Driven two-photon Jaynes–Cummings model: lowest level of a sector

A doublet (σz = ±1, σ₊ = σ₋† = |↑⟩⟨↓|) couples to an untruncated oscillator a. In units of a's quantum,
H = a†a + 0.5σz + 0.4(a²σ₊ + a†²σ₋) + 0.25(σ₊ + σ₋).
Enclose the lowest energy E among the states that H connects to |1,↓⟩ (one quantum).

Bounds are rounded outwards (lower ones down, upper ones up). Gaps, misses and percentage errors come from the printed numbers.

a²σ₊ annihilates |1,↓⟩, and σ₊ and a†²σ₋ alternately generate |1,↓⟩, |1,↑⟩, |3,↓⟩, |3,↑⟩, |5,↓⟩, …. In this chain d(n) = ⟨n|H|n⟩ and β(n) = ⟨n−1|H|n⟩², counting sites from 0.
|2j+1,↓⟩: d(2j) = (2j+1) − 0.5 = 2j + 0.5, β(2j) = 0.16(2j+1)(2j).
|2j+1,↑⟩: d(2j+1) = (2j+1) + 0.5 = 2j + 1.5, β(2j+1) = 0.0625.
Thus d = 0.5, 1.5, 2.5, 3.5, 4.5, 5.5, 6.5, 7.5, … and β = 0, 0.0625, 0.96, 0.0625, 3.2, 0.0625, 6.72, 0.0625, ….

For any weight q > 0, a link can lower the energy by at most qψ(n)² + (β/q)ψ(n−1)², by a completed square. So H ≥ diag R, with R(n) = d(n) − q(n) − β(n+1)/q(n+1) and q(0) = 0. The weights q(2j) = 0.64(2j+1) and q(2j+1) = 0.5 give, for n ≥ 1,
R(2j) = 2j + 0.5 − 0.64(2j+1) − 0.125 = 0.72j − 0.265,
R(2j+1) = 2j + 1.5 − 0.5 − 0.25(2j+2) = 1.5j + 0.5.
So R = 0.375, 0.5, 0.455, 2, 1.175, … and E ≥ R(0) = 0.375.

Now keep sites 0 to 3 exact. For the tail, q(2j) = 0.625(2j+1) and q(2j+1) = 0.625 give, for n ≥ 1,
R(2j) = 2j + 0.5 − 0.625(2j+1) − 0.1 = 0.75j − 0.225,
R(2j+1) = 2j + 1.5 − 0.625 − 0.256(2j+2) = 1.488j + 0.363.
Beyond site 3, R(n) ≥ R(4) = 1.275 ≥ x = 0.4013, so there the pivots of H − x, eliminated inwards by p(n) = d(n) − x − β(n+1)/p(n+1), are at least q(n). From q(4) = 3.125, rounding down:
p(3): 3.0987 − 3.2/3.125 → 2.0747
p(2): 2.0987 − 0.0625/2.0747 → 2.0685
p(1): 1.0987 − 0.96/2.0685 → 0.6345
p(0): 0.0987 − 0.0625/0.6345 → 0.0001
All are positive, so E ≥ 0.4013. The state ψ = (200, −79, 37, −3) has Σψ² = 47619 and Σdψ² = 20000 + 9361.5 + 3422.5 + 31.5 = 32815.5, and the links subtract 2(15800√0.0625 + 2923√0.96 + 111√0.0625) ≥ 13683.3, so ⟨H⟩ ≤ (32815.5 − 13683.3)/47619 ≤ 0.4018.

The coupling lowers the level by S = d(0) − E ≈ 0.0984. Each row is a separate certificate, whose pivots keep more digits than the worked ones.
last site kept | lower (pivots) | upper (chain cut there) | gap/S | time
1 | 0.394 | 0.441 | 0.48 | 2 ms
2 | 0.3993 | 0.4024 | 0.032 | 3 ms
3 | 0.40148 | 0.40177 | 0.0029 | 3 ms
4 | 0.4015659 | 0.4015727 | 6.9e-5 | 4 ms
5 | 0.40157151 | 0.40157187 | 3.7e-6 | 3 ms
6 | 0.4015716372 | 0.4015716420 | 4.9e-8 | 4 ms

The bound 0.375 misses by 27% of S, of which 72% is ⟨R⟩ − R(0) and 28% the dropped squares. Uncertified, ⟨a†a⟩ ≈ 1.06 and ⟨σz⟩ ≈ −0.739.

Second-order perturbation theory about site 0 gives 0.5 − 0.0625/1 ≈ 0.4375, which is too high by 37% of S. Fourth order adds (0.0625/1²)(0.0625/1 − 0.96/2) ≈ −0.0261, and the sum, 0.4114, is too high by 10% of S.

With the couplings scaled by λ, new round weights, and the miss and S taken from each row's upper bound:
λ | bound from the least R | E | its miss/S
0.25 | 0.49375 | [0.49598, 0.49599] | 56%
0.5 | 0.47500 | [0.48260, 0.48261] | 44%
1.5 | 0.000 | [0.148, 0.149] | 42%
2 | −0.525 | [−0.306, −0.305] | 27%